Ising network of six spins with a mode that stretches one bond and shortens another

With Pauli matrices X, Y, Z, and no cut-off on the quanta, whose energy is the unit,
H = h + a†a + gV(a + a†), g = 0.4,
h = X₁ + X₂ + X₃ + X₄ + X₅ + X₆ − 0.25(Z₁Z₂ + Z₁Z₃ + Z₁Z₅ + Z₂Z₃ + Z₂Z₄ + Z₂Z₆ + Z₃Z₄ + Z₃Z₅ + Z₃Z₆ + Z₄Z₅ + Z₅Z₆),
V = Z₂Z₃ − Z₃Z₆.
Enclose the lowest energy E.

Bounds are rounded outwards (lower ones down, upper ones up). Gaps come from the printed numbers.

h has the lowest level −6.2308. With |A|² = A†A, dropping |a + gV|² leaves h − 0.16V² ≥ −6.518, where
V² = 2 − 2Z₂Z₆.
The bound ignores the commutators
C = [h, V] = −2i(Y₂Z₃ + Z₂Y₃ − Y₃Z₆ − Z₃Y₆),
D = [V, C] = −4(X₂ + X₆) − 8X₃ + 8Z₂X₃Z₆,
C†C = 16 + 8(X₂X₃ − Y₂Y₆ − Z₂Z₆ + X₃X₆).

Eigenstates have ⟨[H, Va]⟩ = ⟨(C − V)a − gV²⟩ = 0. Adding cg times this and its adjoint turns the square into |a + g(1 − c)V − gcC|², and leaves h − g²[(1 + c²)V² − c(1 − c)D + c²C†C]. Its lowest level, a lower bound on E for any c, is at least −6.415 at c = 0.05, −6.353 at 0.1, −6.329 at 0.15, −6.344 at 0.2 and −6.396 at 0.25 (near the best of eleven values tried, 10 ms in all). For c = 0.15 the operator is
h − 0.1636V² + 0.0204D − 0.0036C†C = −0.3848 + X₁ + X₄ + X₅ + 0.9184(X₂ + X₆) + 0.8368X₃ − 0.25(Z₁Z₂ + Z₁Z₃ + Z₁Z₅ + Z₂Z₃ + Z₂Z₄ + Z₃Z₄ + Z₃Z₅ + Z₃Z₆ + Z₄Z₅ + Z₅Z₆) − 0.0288(X₂X₃ − Y₂Y₆ + X₃X₆) + 0.106Z₂Z₆ + 0.1632Z₂X₃Z₆.

The adiabatic bound works with the coordinate q = (a + a†)/2 instead. The zero-point energy of an oscillator of frequency κ gives a†a ≥ (1 − κ²)q² − (1 − κ)/2, and what is left can be minimized at each q. The lowest level of h + 0.8qV is concave in q, so it lies above its chords, and its slope is at most 1.6 in size. At q = −1, −0.8, …, 1 it is at least −6.504, −6.407, −6.332, −6.278, −6.245, −6.231, −6.238, −6.265, −6.312, −6.379, −6.469. With κ = 0.7 the worst piece is −6.231 + 0.07q + 0.51q² − 0.15, at q ≈ −0.069, so E ≥ −6.384. A finer and wider grid gives −6.309 at κ = 0.85, and a coherent state at q = 0 gives E ≤ −6.230.

Ritz gives −6.2812 with 1 quantum, −6.28529 with 2 and −6.2856998 with 4. From below, E ≥ x if every 64×64 pivot Fₙ = h + n − x − (n + 1)g²VFₙ₊₁⁻¹V is positive, where a completed square shows Fₙ ≥ n/2 for large n. With that and Ritz at 15 quanta, E is in [−6.2857019, −6.2857018] (60 ms). Relative to the shift from h's level (≈ 0.0549) the gaps are 423% (square), 79% (commutator) and 42% (adiabatic).

uncertified means | h | V² | D | C†C
lowest level at c = 0 | −6.20 | 1.96 | 15.31 | 30.54
at c = 0.15 | −6.22 | 1.79 | 14.53 | 30.23
Ritz state, with ⟨a†a⟩ ≈ 0.016 | −6.18 | 1.72 | 13.82 | 30.16

As g varies, with the lower bounds on the left:
g | square | commutator (c) | adiabatic (κ) | E | coherent state
0.1 | −6.248 | −6.237 (0.15) | −6.237 (0.99) | [−6.234, −6.233] | −6.230
0.2 | −6.298 | −6.255 (0.15) | −6.252 (0.96) | [−6.244, −6.243] | −6.230
0.3 | −6.386 | −6.285 (0.15) | −6.274 (0.92) | [−6.261, −6.260] | −6.230
0.4 | −6.518 | −6.329 (0.15) | −6.309 (0.85) | [−6.286, −6.285] | −6.230
0.6 | −6.951 | −6.475 (0.15) | −6.434 (0.6) | [−6.375, −6.374] | −6.230
0.8 | −7.689 | −6.744 (0.15) | −6.780 (0.15) | [−6.594, −6.593] | −6.320